Three-index conditions on a few orbitals: triplet MnN, (10e, 9o)

The bond length is set to 1.52 Å. H is the Coulomb Hamiltonian of 10 electrons in the 9 natural orbitals of a ³A₁ CASSCF/cc-pVDZ solution, with 11 inner orbitals (7 a₁, 2 b₁, 2 b₂) kept full. This finite model is defined by its integrals in double precision, and its lower bounds say nothing about the continuum.

Orbitals (C2v labels; main atomic weights):
1 (a₂): Mn 3dδ
2 (a₁): σ; N 2p 56%, Mn 3d 42%
3 (b₁), 4 (b₂): π; N 2p 60%, Mn 3d 39%
5 (a₁): Mn 4sσ
6 (a₁): Mn 3dδ
7 (b₁), 8 (b₂): π*; Mn 3d 59%, N 2p 40%
9 (a₁): σ*; Mn 3d 46%, N 2p 41%

The determinant Φ with occupations |222211000⟩ and unpaired spins up lies at −1203.9164 hartree. E is H's lowest triplet eigenvalue, in millihartree (mEh) from there, and −E will be called the correlation energy. On which orbitals must T1 and T2′ be imposed to mend the DQG lower bound?

Energy bounds are rounded outwards (lower ones down, upper ones up). The gaps and percentages that follow come from the printed numbers.

⟨H⟩ is linear in the one- and two-electron density matrices (the moments), so its minimum under conditions that every state obeys is a lower bound, here certified in interval arithmetic. The minimizing moments are called the optimum. With annihilators a, occupations n = a†a and their total N, ⟨B†B⟩ ≥ 0 for any linear combination B of monomials aa (D), a†a† (Q) or a†a (G). For aaa (T1) or a†aa (T2), the three-electron terms cancel in ⟨B†B + BB†⟩ ≥ 0. T2′ is ⟨B†B + CC†⟩ ≥ 0, where C is of type a†aa and B adds single annihilators to it. With S_z = S = 1, the sum rules are ⟨X(N↑ − 6)⟩ = ⟨X(N↓ − 4)⟩ = ⟨XS₊⟩ = 0 for X = 1 or a†a.

Full CI (1,856 ³A₁ functions) gives a state Ψ with the leading weights |222211000⟩ 0.784, |221111110⟩ 0.025, |220211200⟩ 0.024, |222011020⟩ 0.024, |211211101⟩ 0.023, |212111011⟩ 0.023 and occupations 1.981, 1.874, 1.852, 1.852, 1.004, 0.997, 0.157, 0.157, 0.126. Another triplet lies only about 3.9 mEh higher, so an optimum may resemble a mixture of states more than Ψ. Ψ proves E ≤ −293.19 and is numerically exact, so a lower bound's gap to that is its own slack. DQG gives E ≥ −335.0 in 1.8 s, a gap of 41.81 mEh, or 14% of the correlation energy.

Restricted to k orbitals, T1 and T2′ are matrices with one row for each operator, or C(2k,3) + 2k C(2k,2) + 2k rows. The DQG optimum, with (uncertified) occupations 1.548, 1.843, 1.803, 1.803, 1.101, 1.183, 0.268, 0.268, 0.184, violates them by over 10⁻⁵ on 5 of the 36 pairs, 45 of the 84 triples and 113 of the 126 quadruples of orbitals. An eigenvalue is the least value of a condition's mean square over B with coefficients of norm 1. Each line below adds the conditions on one of the most violated sets to DQG, or on all sets of a size at once, as separate matrices.
orbitals | rows | lowest eigenvalue | E ≥ | DQG gap closed
{1,6} | 32 | −0.038 | −334.1 | 2.2%
{1,5} | 32 | −0.014 | −334.9 | 0.2%
{1,6,7} | 116 | −0.041 | −333.9 | 2.6%
{1,6,8} | 116 | −0.041 | −333.9 | 2.6%
{1,6,9} | 116 | −0.039 | −334.0 | 2.4%
{1,6,7,8} | 288 | −0.053 | −333.0 | 4.8%
{1,3,6,7} | 288 | −0.041 | −333.4 | 3.8%
{1,4,6,8} | 288 | −0.041 | −333.4 | 3.8%
{1,3,6,8} | 288 | −0.041 | −333.8 | 2.9%
all pairs | 1152 | – | −334.0 | 2.4%

Now grow the best of those quadruples, 1, 6 [Mn 3dδ] and 7, 8 [π*], by adding each time the orbital that exposes the lowest eigenvalue. The DQG optimum violates T1 on the set. For B = a₆↓a₆↑a₁↓ (braces are anticommutators), {B†, B} = n₁↓n₆↑n₆↓ + (1−n₁↓)(1−n₆↑)(1−n₆↓) = 1 − n₁↓ − n₆↑ − n₆↓ + n₁↓n₆↑ + n₁↓n₆↓ + n₆↑n₆↓ has the mean 0.002 in Ψ, but −0.038 in that optimum. With 288 rows on {1,6,7,8} (1.4 s), E ≥ −333.0: 4.8% of the DQG gap is closed.

Adding orbital 2, 3, 4, 5 or 9 would expose an eigenvalue of −0.015, −0.023, −0.023, −0.012 or −0.0029, so 3 [π] is next. The previous optimum violates T1 on the enlarged set. Take B₁ = a₇↑a₆↓a₁↑ and B₂ = a₈↑a₇↑a₃↓.
rounded mean of | Ψ | optimum
{B₁†, B₁} = n₁↑n₆↓n₇↑ + (1−n₁↑)(1−n₆↓)(1−n₇↑) = 1 − n₁↑ − n₆↓ − n₇↑ + n₁↑n₆↓ + n₁↑n₇↑ + n₆↓n₇↑ | 0.012 | 0.025
{B₂†, B₂} = n₃↓n₇↑n₈↑ + (1−n₃↓)(1−n₇↑)(1−n₈↑) | 0.025 | 0.002
{B₁†, B₂} = −[n₇↑ + (1−n₇↑)]a†₁↑a†₆↓a₈↑a₃↓ = −a†₁↑a†₆↓a₈↑a₃↓ | −0.004 | −0.018
In the last column the cross term's size exceeds the Cauchy–Schwarz limit √(0.025×0.002) = 0.007. For B = B₁ + 2B₂, ⟨B†B + BB†⟩ = 0.025 + 4×0.002 − 4×0.018 = −0.039, against 0.096 in Ψ.
The previous optimum violates T2′ on the enlarged set. Take B₁ = a†₇↑a₃↓a₁↓ and B₂ = a†₁↑a₇↓a₃↓.
rounded mean of | Ψ | optimum
{B₁†, B₁} = n₁↓n₃↓(1−n₇↑) + (1−n₁↓)(1−n₃↓)n₇↑ = n₇↑ + n₁↓n₃↓ − n₁↓n₇↑ − n₃↓n₇↑ | 0.880 | 0.603
{B₂†, B₂} = (1−n₁↑)n₃↓n₇↓ + n₁↑(1−n₃↓)(1−n₇↓) | 0.016 | −0.001
{B₁†, B₂} = [n₃↓ + (1−n₃↓)]a†₁↑a†₁↓a₇↓a₇↑ = a†₁↑a†₁↓a₇↓a₇↑ | −0.047 | −0.057
The last column's −0.001 for B₂ is already impossible, and the cross term makes it worse. For B = B₁ + 7B₂, ⟨B†B + BB†⟩ = 0.603 − 49×0.001 − 14×0.057 = −0.244, against 1.006 in Ψ. With 580 rows on {1,3,6,7,8} (1.6 s), E ≥ −331.8: 7.7% of the DQG gap is closed.

Adding orbital 2, 4, 5 or 9 would expose an eigenvalue of −0.015, −0.042, −0.017 or −0.013, so 4 [π] is next. The previous optimum violates T1 on the enlarged set. Take B₁ = a₈↓a₁↓a₁↑ and B₂ = a₈↓a₄↓a₄↑.
rounded mean of | Ψ | optimum
{B₁†, B₁} = n₁↑n₁↓n₈↓ + (1−n₁↑)(1−n₁↓)(1−n₈↓) = 1 − n₁↑ − n₁↓ − n₈↓ + n₁↑n₁↓ + n₁↑n₈↓ + n₁↓n₈↓ | 0.069 | 0.014
{B₂†, B₂} = n₄↑n₄↓n₈↓ + (1−n₄↑)(1−n₄↓)(1−n₈↓) | 0.005 | 0.003
{B₁†, B₂} = [n₈↓ + (1−n₈↓)]a†₁↑a†₁↓a₄↓a₄↑ = a†₁↑a†₁↓a₄↓a₄↑ | 0.009 | 0.014
In the last column the cross term's size exceeds the Cauchy–Schwarz limit √(0.014×0.003) = 0.006. For B = B₁ − B₂, ⟨B†B + BB†⟩ = 0.014 + 0.003 − 2×0.014 = −0.011, against 0.056 in Ψ.
The previous optimum violates T2′ on the enlarged set. Take B₁ = a†₇↓a₈↓a₈↑ and B₂ = a†₃↓a₈↑a₄↓.
rounded mean of | Ψ | optimum
{B₁†, B₁} = (1−n₇↓)n₈↑n₈↓ + n₇↓(1−n₈↑)(1−n₈↓) = n₇↓ − n₇↓n₈↑ − n₇↓n₈↓ + n₈↑n₈↓ | 0.076 | 0.121
{B₂†, B₂} = (1−n₃↓)n₄↓n₈↑ + n₃↓(1−n₄↓)(1−n₈↑) | 0.036 | 0.028
{B₁†, B₂} = −[n₈↑ + (1−n₈↑)]a†₃↓a†₈↓a₇↓a₄↓ = −a†₃↓a†₈↓a₇↓a₄↓ | −0.046 | −0.069
In the last column the cross term's size exceeds the Cauchy–Schwarz limit √(0.121×0.028) = 0.058. For B = B₁ + 2B₂, ⟨B†B + BB†⟩ = 0.121 + 4×0.028 − 4×0.069 = −0.043, against 0.036 in Ψ. With 1,024 rows on {1,3,4,6,7,8} (2.1 s), E ≥ −327.6: 18% of the DQG gap is closed.

Adding orbital 2, 5 or 9 would expose an eigenvalue of −0.021, −0.041 or −0.017, so 5 [Mn 4sσ] is next. The previous optimum violates T1 on the enlarged set. For B = a₅↓a₅↑a₁↓, {B†, B} = n₁↓n₅↑n₅↓ + (1−n₁↓)(1−n₅↑)(1−n₅↓) = 1 − n₁↓ − n₅↑ − n₅↓ + n₁↓n₅↑ + n₁↓n₅↓ + n₅↑n₅↓ has the mean 0.004 in Ψ, but −0.017 in that optimum.
The previous optimum violates T2′ on the enlarged set. Take B₁ = a†₁↓a₇↑a₄↑, B₂ = a†₁↓a₈↑a₃↑, B₃ = a†₅↓a₇↑a₃↑ and B₄ = a†₆↓a₇↑a₃↑.
rounded mean of | Ψ | optimum
{B₁†, B₁} = (1−n₁↓)n₄↑n₇↑ + n₁↓(1−n₄↑)(1−n₇↑) = n₁↓ − n₁↓n₄↑ − n₁↓n₇↑ + n₄↑n₇↑ | 0.0611 | 0.1051
{B₂†, B₂} = (1−n₁↓)n₃↑n₈↑ + n₁↓(1−n₃↑)(1−n₈↑) | 0.0611 | 0.1051
{B₃†, B₃} = n₃↑(1−n₅↓)n₇↑ + (1−n₃↑)n₅↓(1−n₇↑) | 0.0177 | 0.0307
{B₄†, B₄} = n₃↑(1−n₆↓)n₇↑ + (1−n₃↑)n₆↓(1−n₇↑) | 0.0107 | 0.0259
{B₁†, B₂} = [(1−n₁↓) + n₁↓]a†₄↑a†₇↑a₈↑a₃↑ = a†₄↑a†₇↑a₈↑a₃↑ | 0.0515 | 0.0749
{B₁†, B₃} = [n₇↑ + (1−n₇↑)]a†₄↑a†₅↓a₃↑a₁↓ = a†₄↑a†₅↓a₃↑a₁↓ | −0.0004 | 0.0176
{B₁†, B₄} = [n₇↑ + (1−n₇↑)]a†₄↑a†₆↓a₃↑a₁↓ = a†₄↑a†₆↓a₃↑a₁↓ | 0.0006 | 0.0018
{B₂†, B₃} = −[n₃↑ + (1−n₃↑)]a†₅↓a†₈↑a₇↑a₁↓ = −a†₅↓a†₈↑a₇↑a₁↓ | −0.0004 | −0.0140
{B₂†, B₄} = −[n₃↑ + (1−n₃↑)]a†₆↓a†₈↑a₇↑a₁↓ = −a†₆↓a†₈↑a₇↑a₁↓ | 0.0004 | 0.0079
{B₃†, B₄} = −[n₃↑n₇↑ − (1−n₃↑)(1−n₇↑)]a†₆↓a₅↓ = (1 − n₃↑ − n₇↑)a†₆↓a₅↓ | 0.0001 | 0.0228
For B = B₁ − B₂ − 2B₃ + 2B₄, the last column gives ⟨B†B + BB†⟩ = 0.1051 + 0.1051 + 4×0.0307 + 4×0.0259 − 2×0.0749 − 4×0.0176 + 4×0.0018 − 4×0.0140 − 4×0.0079 − 8×0.0228 = −0.0464, against 0.1328 in Ψ. With 1,652 rows on {1,3,4,5,6,7,8} (3.6 s), E ≥ −326.4: 21% of the DQG gap is closed.

Adding orbital 2 or 9 would expose an eigenvalue of −0.024 or −0.021, so 2 [σ] is next. With 2,496 rows on {1,2,3,4,5,6,7,8} (6.8 s), E ≥ −322.3: 30% of the DQG gap is closed.

Orbital 9 [σ*] comes last. With 3,588 rows on {1,2,3,4,5,6,7,8,9} (19 s), E ≥ −299.63: 85% of the DQG gap is closed, and 6.44 mEh (2.2% of the correlation energy) is left.